Local energies for hard-core bosons on a tree of six sites

The bonds ⟨ij⟩ are 1–2, 2–3, 2–4, 4–5, 4–6. N bosons, at most one to a site, have H = Σ [V nᵢnⱼ − t(bᵢ†bⱼ + bⱼ†bᵢ)]. Enclose the lowest eigenvalue E₀ for
  (a) N = 2; t = 3 on 2–4 and 2 elsewhere; V = 2
  (b) N = 2; t = 3; V = −1
  (c) N = 2; t = 1; V = 1

Bounds are rounded outwards (lower ones down, upper ones up). Percentages come from the rounded numbers as printed.

(a) No off-diagonal element is positive, so by Perron–Frobenius some ground state is nonnegative and has every symmetry. Up to the site permutations (1 5 3 6)(2 4) and (1 3), the amplitudes (with their weights) are ψ₁ on 110000 (4), ψ₂ on 101000 (2), ψ₃ on 100100 (4), ψ₄ on 100010 (4), ψ₅ on 010100 (1). The weight w counts the configurations that share an amplitude. H is symmetric for the squared norm Σ wψ², and ⟨H⟩ = Σ wψ(Hψ)/Σ wψ². On the amplitudes, H acts as
  (Hψ)₁ = 2ψ₁ − 2ψ₂ − 3ψ₃
  (Hψ)₂ = −4ψ₁
  (Hψ)₃ = −3ψ₁ − 4ψ₄ − 2ψ₅
  (Hψ)₄ = −4ψ₃
  (Hψ)₅ = −8ψ₃ + 2ψ₅
The row sums are −3, −4, −9, −4, −6, so E₀ ≥ −9 (Gershgorin).

For any positive ψ, the lowest level is a weighted average of the entry-by-entry ratios Hψ/ψ, as the overlap of ψ with that nonnegative ground state shows. So the least ratio is a lower bound (Barta), while ⟨H⟩ is an upper bound. ψ = (3, 2, 6, 4, 6) gives Hψ = (−16, −12, −37, −24, −36), with ratios of about −5.33, −6, −6.17, −6, −6. The least gives E₀ ≥ −37/6 ≥ −6.1667, and ⟨H⟩ = (−192 − 48 − 888 − 384 − 216)/(36 + 8 + 144 + 64 + 36) = −6.

ψ = (7, 5, 15, 10, 15) gives Hψ = (−41, −28, −91, −60, −90), with ratios of about −5.86, −5.6, −6.07, −6, −6. The least gives E₀ ≥ −91/15 ≥ −6.0667, and ⟨H⟩ = (−1148 − 280 − 5460 − 2400 − 1350)/(196 + 50 + 900 + 400 + 225) ≤ −6.0067.

ψ = (27, 18, 60, 40, 60) gives Hψ = (−162, −108, −361, −240, −360), with ratios of about −6, −6, −6.02, −6, −6. The least gives E₀ ≥ −361/60 ≥ −6.0167, and ⟨H⟩ = (−17496 − 3888 − 86640 − 38400 − 21600)/(2916 + 648 + 14400 + 6400 + 3600) ≤ −6.0085.

Hence −6.0167 ≤ E₀ ≤ −6.0085, a gap of 0.14% of the trial energy's depth below the best unsymmetrized configuration (at 0). Numerically (uncertified) E₀ ≈ −6.00859, so the lower bound has 99% of the slack.

(b) Now
  (Hψ)₁ = −ψ₁ − 3ψ₂ − 3ψ₃
  (Hψ)₂ = −6ψ₁
  (Hψ)₃ = −3ψ₁ − 6ψ₄ − 3ψ₅
  (Hψ)₄ = −6ψ₃
  (Hψ)₅ = −12ψ₃ − ψ₅
The row sums are −7, −6, −12, −6, −13, so E₀ ≥ −13.

ψ = (2, 2, 3, 2, 4) gives Hψ = (−17, −12, −30, −18, −40), with ratios −8.5, −6, −10, −9, −10. The least gives E₀ ≥ −10, and ⟨H⟩ = (−136 − 48 − 360 − 144 − 160)/(16 + 8 + 36 + 16 + 16) = −212/23 ≤ −9.2173.

ψ = (7, 5, 14, 9, 20) gives Hψ = (−64, −42, −135, −84, −188), with ratios of about −9.14, −8.4, −9.64, −9.33, −9.4. The least gives E₀ ≥ −135/14 ≥ −9.6429, and ⟨H⟩ = (−1792 − 420 − 7560 − 3024 − 3760)/(196 + 50 + 784 + 324 + 400) = −8278/877 ≤ −9.4389.

ψ = (28, 18, 60, 38, 85) gives Hψ = (−262, −168, −567, −360, −805), with ratios of about −9.36, −9.33, −9.45, −9.47, −9.47. The least gives E₀ ≥ −180/19 ≥ −9.4737, and ⟨H⟩ = (−29344 − 6048 − 136080 − 54720 − 68425)/(3136 + 648 + 14400 + 5776 + 7225) ≤ −9.4473.

Hence −9.4737 ≤ E₀ ≤ −9.4473, a gap of 0.31% of the trial energy's depth below the best unsymmetrized configuration (at −1). Numerically E₀ ≈ −9.4477, so the lower bound has 98% of the slack.

(c) Now
  (Hψ)₁ = ψ₁ − ψ₂ − ψ₃
  (Hψ)₂ = −2ψ₁
  (Hψ)₃ = −ψ₁ − 2ψ₄ − ψ₅
  (Hψ)₄ = −2ψ₃
  (Hψ)₅ = −4ψ₃ + ψ₅
The row sums are −1, −2, −4, −2, −3, so E₀ ≥ −4.

ψ = (1, 1, 3, 2, 3) gives Hψ = (−3, −2, −8, −6, −9), with ratios of about −3, −2, −2.67, −3, −3. The least gives E₀ ≥ −3, and ⟨H⟩ = (−12 − 4 − 96 − 48 − 27)/(4 + 2 + 36 + 16 + 9) = −187/67 ≤ −2.7910.

ψ = (6, 5, 17, 12, 18) gives Hψ = (−16, −12, −48, −34, −50), with ratios of about −2.67, −2.4, −2.82, −2.83, −2.78. The least gives E₀ ≥ −17/6 ≥ −2.8334, and ⟨H⟩ = (−384 − 120 − 3264 − 1632 − 900)/(144 + 50 + 1156 + 576 + 324) = −14/5 = −2.8.

ψ = (25, 18, 77, 55, 81) gives Hψ = (−70, −50, −216, −154, −227), with ratios of about −2.8, −2.78, −2.81, −2.8, −2.80. The least gives E₀ ≥ −216/77 ≥ −2.8052, and ⟨H⟩ = (−7000 − 1800 − 66528 − 33880 − 18387)/(2500 + 648 + 23716 + 12100 + 6561) ≤ −2.8027.

Hence −2.8052 ≤ E₀ ≤ −2.8027, a gap of 0.089% of the trial energy's depth below the best unsymmetrized configuration (at 0). Numerically E₀ ≈ −2.80275, so the lower bound has 98% of the slack.